Adsorbed layer on the square lattice, with a hard core, V₃, V₄ and V₆

The infinite square lattice consists of the integer points (x, y), with metric R² = x² + y². Each site has an occupation n = 0 or 1, and H = Σ V nᵢnⱼ, counting each pair once, with couplings labelled by symmetry class. No two particles may form a pair of class 1 or 2. The particles model adatoms on the hollow sites of an fcc(100) face, ignoring any lower symmetry of the substrate.

class | R² | example | pairs per site
1 | 1 | (0,0) to (1,0) | 2
2 | 2 | (0,0) to (1,1) | 2
3 | 4 | (0,0) to (2,0) | 2
4 | 5 | (0,0) to (2,1) | 4
6 | 9 | (0,0) to (3,0) | 2

Bound the least energy per site E₀ at each coverage θ from 0 to close packing, for (V₃, V₄, V₆) = (12, 3, 1), (6, −5, 4), (3, 2, 2), (12, 5, 1), (6, 4, 1), (10, 3, −4), (5, 2, −5), (3, 2, −2) and (5, 4, 1).

With spatial averages θ = ⟨n⟩ and P = ⟨nᵢnⱼ⟩, the energy per site is E = 2V₃P₃ + 4V₄P₄ + 2V₆P₆. An inequality that holds in every state of a small cluster can be averaged over all the cluster's symmetry images. That makes it a linear constraint on these moments in any configuration, periodic or not. Below, a, b, c, … are the values on a cluster's sites, in order, and brackets give the classes of their pairs. Coexisting domains of two structures attain the chord between their points (θ, E). Kanamori's method proves a chord to be E₀ by writing E minus the chord as a sum of nonnegative terms.

For (12, 3, 1), E = 24P₃ + 12P₄ + 2P₆. A search of periodic cells suggests these structures, with moments (θ, P₃, P₄, P₆):
I: the empty lattice; (0, 0, 0, 0); E = 0
II: particles only at (0,0), with periods (2,2), (2,−2) (8-site 2√2×2√2 cell); (1/8, 0, 0, 0); E = 0
III: particles only where 2x − y ≡ 0 mod 5 (5-site √5×√5 cell); (1/5, 0, 1/10, 0); E = 6/5
IV: particles only where 2x + y ≡ 0 mod 4 (4-site cell); (1/4, 1/8, 1/8, 0); E = 9/2

Chord I–II is exact, as E = 24P₃ + 12P₄ + 2P₆ ≥ 0.
On the 8-site cluster a (0,−1), b (1,−1), c (−1,0), d (0,0), e (1,0), f (2,0), g (0,1), k (1,1) [ab, ac, ad, ae, bd, be, bf, cd, cg, de, dg, dk, ef, eg, ek, fk, gk excluded; ag, bk, ce, df in class 3; af, ak, bc, bg, ck, fg in 4; cf in 6], the integer N = a+b+c+d+e+f+g+k has ⟨N⟩ = 8θ and ⟨N²⟩ = 8θ + 8P₃ + 12P₄ + 2P₆, so (N−1)(N−2) ≥ 0 gives L₁ = 1 − 8θ + 4P₃ + 6P₄ + P₆ ≥ 0.
Chord II–III is exact, as E − (16θ − 2) = 2L₁ + 16P₃ ≥ 0.
On the triangle a (0,0), b (2,1), c (1,2) [bc excluded; ab, ac in 4], (b+c−a)(b+c−a−1) ≥ 0 gives L₂ = θ − 2P₄ ≥ 0.
On a (0,0), b (1,0), c (2,0), d (0,1), e (1,1), f (2,1) [ab, ad, ae, bc, bd, be, bf, ce, cf, de, ef excluded; ac, df in 3; af, cd in 4], N = a+b+c+d+e+f has ⟨N⟩ = 6θ and ⟨N²⟩ = 6θ + 4P₃ + 4P₄, so (N−1)(N−2) ≥ 0 gives L₃ = 1 − 6θ + 2P₃ + 2P₄ ≥ 0.
Chord III–IV is exact, as E − (66θ − 12) = 6L₂ + 12L₃ + 2P₆ ≥ 0.
On a (−2,0), b (0,0), c (1,0), d (0,1) [bc, bd, cd excluded; ab in 3; ad in 4; ac in 6], N = b+c+d−a has ⟨N⟩ = 2θ and ⟨N²⟩ = 4θ − 2P₃ − 2P₄ − 2P₆, so N(N−1) ≥ 0 gives L₄ = θ − P₃ − P₄ − P₆ ≥ 0.
Also 1/4 − θ = (1/4)L₃ + (1/2)L₄ + (1/2)P₆, so IV is close-packed.

So at chemical potential μ the ground state has θ = 1/8 for 0 < μ < 16 and θ = 1/5 for 16 < μ < 66. A linear program at fixed θ also bounds E₀, starting from the range that the one-site moment leaves each term alone (Fréchet's inequalities). The table gives its bound at the θ of II, III and IV as larger clusters are admitted, and the worst gap there, relative to |E| = 9/2 of IV.

θ | 1/8 | 1/5 | 1/4 | gap
each term alone (Fréchet) | 0 | 0 | 0 | 100%
plus L on ≤ 3 sites | 0 | 0 | 0 | 100%
plus L on ≤ 4 sites | 0 | 0 | 0 | 100%
plus L on ≤ 6 sites | 0 | 6/5 | 9/2 | 0
plus L on ≤ 8 sites | 0 | 6/5 | 9/2 | 0

For (6, −5, 4), E = 12P₃ − 20P₄ + 8P₆. The candidates are:
I: θ = 0, E = 0
III: θ = 1/5, E = −2
IV: θ = 1/4, E = −1

Chord I–III is exact, as E + 10θ = 10L₂ + 12P₃ + 8P₆ ≥ 0.
Chord III–IV is exact, as E − (20θ − 6) = 16L₂ + 6L₃ + 8P₆ ≥ 0.
So θ = 1/5 for −10 < μ < 20. At θ = 1/5 the linear program's bound, with Fréchet's inequalities always kept, drops from −2 to −4 without L₂. No other single L matters there.

For (3, 2, 2), E = 6P₃ + 8P₄ + 4P₆. The candidates are:
I: θ = 0, E = 0
II: θ = 1/8, E = 0
III: θ = 1/5, E = 4/5
V: particles only at (0,0), with periods (2,0), (0,2) (4-site 2×2 cell); (1/4, 1/4, 0, 0); E = 3/2

Chord I–II is exact, as E = 6P₃ + 8P₄ + 4P₆ ≥ 0.
Chord II–III is exact, as E − ((32/3)θ − 4/3) = (4/3)L₁ + (2/3)P₃ + (8/3)P₆ ≥ 0.
Chord III–V is exact, as E − (14θ − 2) = L₁ + L₃ + 3P₆ ≥ 0.
So θ = 1/8 for 0 < μ < 32/3 and θ = 1/5 for 32/3 < μ < 14. At θ = 1/4 the linear program's bound drops from 3/2 to 11/8 without L₃. No other single L matters there.

For (12, 5, 1), E = 24P₃ + 20P₄ + 2P₆. The candidates are:
I: θ = 0, E = 0
II: θ = 1/8, E = 0
VI: particles only where 2x − y ≡ 0 mod 6 (6-site cell); (1/6, 0, 1/24, 1/12); E = 1
III: θ = 1/5, E = 2
IV: θ = 1/4, E = 11/2

Chord I–II is exact, as E = 24P₃ + 20P₄ + 2P₆ ≥ 0.
On a (−1,0), b (0,0), c (1,0), d (2,0), e (−1,1), f (0,1), g (1,1), k (2,1), l (0,2), m (1,2), add these lines, whose means follow the arrows:
  −(b + c + e + f + g + k + l + m) → −8θ
  bl + cm + eg + fk → 4P₃
  al + bk + bm + ce + cl + dm + em + kl → 8P₄
  ek − ad → 0, in class 6
Over 43 allowed states the least sum is −1, so L₅ = 1 − 8θ + 4P₃ + 8P₄ ≥ 0.
Chord II–VI is exact, as E − (24θ − 3) = 2L₁ + L₅ + 12P₃ ≥ 0.
On a (0,−1), b (−2,0), c (1,0), d (0,1) [ac, cd excluded; ad in 3; ab, bd in 4; bc in 6], N = a−b+c+d has ⟨N⟩ = 2θ and ⟨N²⟩ = 4θ + 2P₃ − 4P₄ − 2P₆, so N(N−1) ≥ 0 gives L₆ = θ + P₃ − 2P₄ − P₆ ≥ 0.
Chord VI–III is exact, as E − (30θ − 4) = 4L₁ + 2L₆ + 6P₃ ≥ 0.
Chord III–IV is exact, as E − (70θ − 12) = 2L₂ + 12L₃ + 2P₆ ≥ 0.
So θ = 1/8 for 0 < μ < 24, θ = 1/6 for 24 < μ < 30 and θ = 1/5 for 30 < μ < 70. At θ = 1/4 the linear program's bound drops from 11/2 to 16/3 without L₂ and 19/5 without L₃. No other single L matters there.

For (6, 4, 1), E = 12P₃ + 16P₄ + 2P₆. The candidates are:
I: θ = 0, E = 0
II: θ = 1/8, E = 0
VI: θ = 1/6, E = 5/6
III: θ = 1/5, E = 8/5
V: θ = 1/4, E = 3

Chord I–II is exact, as E = 12P₃ + 16P₄ + 2P₆ ≥ 0.
Chord II–VI is exact, as E − (20θ − 5/2) = 2L₁ + (1/2)L₅ + 2P₃ ≥ 0.
On a (0,−1), b (−2,0), c (0,0), d (1,0), e (0,1) [ac, ad, cd, ce, de excluded; ae, bc in 3; ab, be in 4; bd in 6], N = a−b+c+d+e has ⟨N⟩ = 3θ and ⟨N²⟩ = 5θ − 4P₄ − 2P₆, so N(N−1) ≥ 0 gives L₇ = θ − 2P₄ − P₆ ≥ 0.
Chord VI–III is exact, as E − (23θ − 3) = 3L₁ + L₇ ≥ 0.
Chord III–V is exact, as E − (28θ − 4) = 2L₁ + 2L₃ ≥ 0.
So θ = 1/8 for 0 < μ < 20, θ = 1/6 for 20 < μ < 23 and θ = 1/5 for 23 < μ < 28. At θ = 1/4 the linear program's bound drops from 3 to 11/4 without L₃. No other single L matters there.

For (10, 3, −4), E = 20P₃ + 12P₄ − 8P₆. The candidates are:
I: θ = 0, E = 0
VII: particles only at (0,0), with periods (3,0), (0,3) (9-site 3×3 cell); (1/9, 0, 0, 1/9); E = −8/9
VI: θ = 1/6, E = −1/6
III: θ = 1/5, E = 6/5
IV: θ = 1/4, E = 4

Chord I–VII is exact, as E + 8θ = 8L₄ + 28P₃ + 20P₄ ≥ 0.
On a (−1,0), b (0,0), c (1,0), d (2,0), e (0,1), f (1,1), g (2,1), k (−1,2), l (0,2), m (1,2), o (2,2), add:
  −(b + c + e + f + g + l + m) → −7θ
  bl + cm + do + eg → 4P₃
  al + bg + bk + bm + cl + co + dm + gl → 8P₄
  −(ad + ko) → −2P₆
Over 82 allowed states the least sum is −1, so L₈ = 1 − 7θ + 4P₃ + 8P₄ − 2P₆ ≥ 0.
Chord VII–VI is exact, as E − (13θ − 7/3) = (10/3)L₇ + (7/3)L₈ + (32/3)P₃ ≥ 0.
On a (0,−1), b (1,−1), c (−1,0), d (0,0), e (1,0), f (2,0), g (0,1), k (1,1), add:
  −(a + b + d + e + g + k) → −6θ
  ag + bk → 2P₃
  ak + bg → 2P₄
  −cf → −P₆
Over 22 allowed states the least sum is −1, so L₉ = 1 − 6θ + 2P₃ + 2P₄ − P₆ ≥ 0.
Chord VI–III is exact, as E − (41θ − 7) = L₇ + 7L₉ + 6P₃ ≥ 0.
Chord III–IV is exact, as E − (56θ − 10) = 4L₂ + 10L₉ + 2P₆ ≥ 0.
So θ = 1/9 for −8 < μ < 13, θ = 1/6 for 13 < μ < 41 and θ = 1/5 for 41 < μ < 56.

For (5, 2, −5), E = 10P₃ + 8P₄ − 10P₆. The candidates are:
I: θ = 0, E = 0
VII: θ = 1/9, E = −10/9
VI: θ = 1/6, E = −1/2
IV: θ = 1/4, E = 9/4

Chord I–VII is exact, as E + 10θ = 10L₄ + 20P₃ + 18P₄ ≥ 0.
Chord VII–VI is exact, as E − (11θ − 7/3) = (16/3)L₇ + (7/3)L₈ + (2/3)P₃ ≥ 0.
On a (0,−1), b (−1,0), c (0,0), d (1,0), e (2,0), f (−1,1), g (0,1), k (1,1), l (2,1), m (0,2), o (1,2), add:
  e + l + m − (b + c + d + g + k + o) → −3θ
  bd + do − (ce + gl) → 0, in class 3
  bk + co − (cl + dm + eg + lm) → −2P₄
  −be − 2(am + fl) → −5P₆
  bo − em → 0, in a further class 5, with R² = 8
Over 61 allowed states the least sum is −1, so L₁₀ = 1 − 3θ − 2P₄ − 5P₆ ≥ 0.
Chord VI–IV is exact, as E − (33θ − 6) = 5L₉ + L₁₀ ≥ 0.
So θ = 1/9 for −10 < μ < 11 and θ = 1/6 for 11 < μ < 33.

For (3, 2, −2), E = 6P₃ + 8P₄ − 4P₆. The candidates are:
I: θ = 0, E = 0
VII: θ = 1/9, E = −4/9
VI: θ = 1/6, E = 0
V: θ = 1/4, E = 3/2

Chord I–VII is exact, as E + 4θ = 4L₄ + 10P₃ + 12P₄ ≥ 0.
Chord VII–VI is exact, as E − (8θ − 4/3) = (4/3)L₇ + (4/3)L₈ + (2/3)P₃ ≥ 0.
On the sites of L₅, add:
  −(b + c + f + g + l + m) → −6θ
  bl + cm → 2P₃
  al + bm + cl + dm → 4P₄
  −(ad + ek) → −2P₆
Over 43 allowed states the least sum is −1, so L₁₁ = 1 − 6θ + 2P₃ + 4P₄ − 2P₆ ≥ 0.
Chord VI–V is exact, as E − (18θ − 3) = 2L₉ + L₁₁ ≥ 0.
So θ = 1/9 for −4 < μ < 8 and θ = 1/6 for 8 < μ < 18.

For (5, 4, 1), E = 10P₃ + 16P₄ + 2P₆. The candidates are:
I: θ = 0, E = 0
II: θ = 1/8, E = 0
V: θ = 1/4, E = 5/2

Chord I–II is exact, as E = 10P₃ + 16P₄ + 2P₆ ≥ 0.
Chord II–V is exact, as E − (20θ − 5/2) = 2L₁ + (1/2)L₅ ≥ 0.
So θ = 1/8 for 0 < μ < 20.

The searches whose results were kept took 0.3 s, with candidate clusters and inequalities already listed.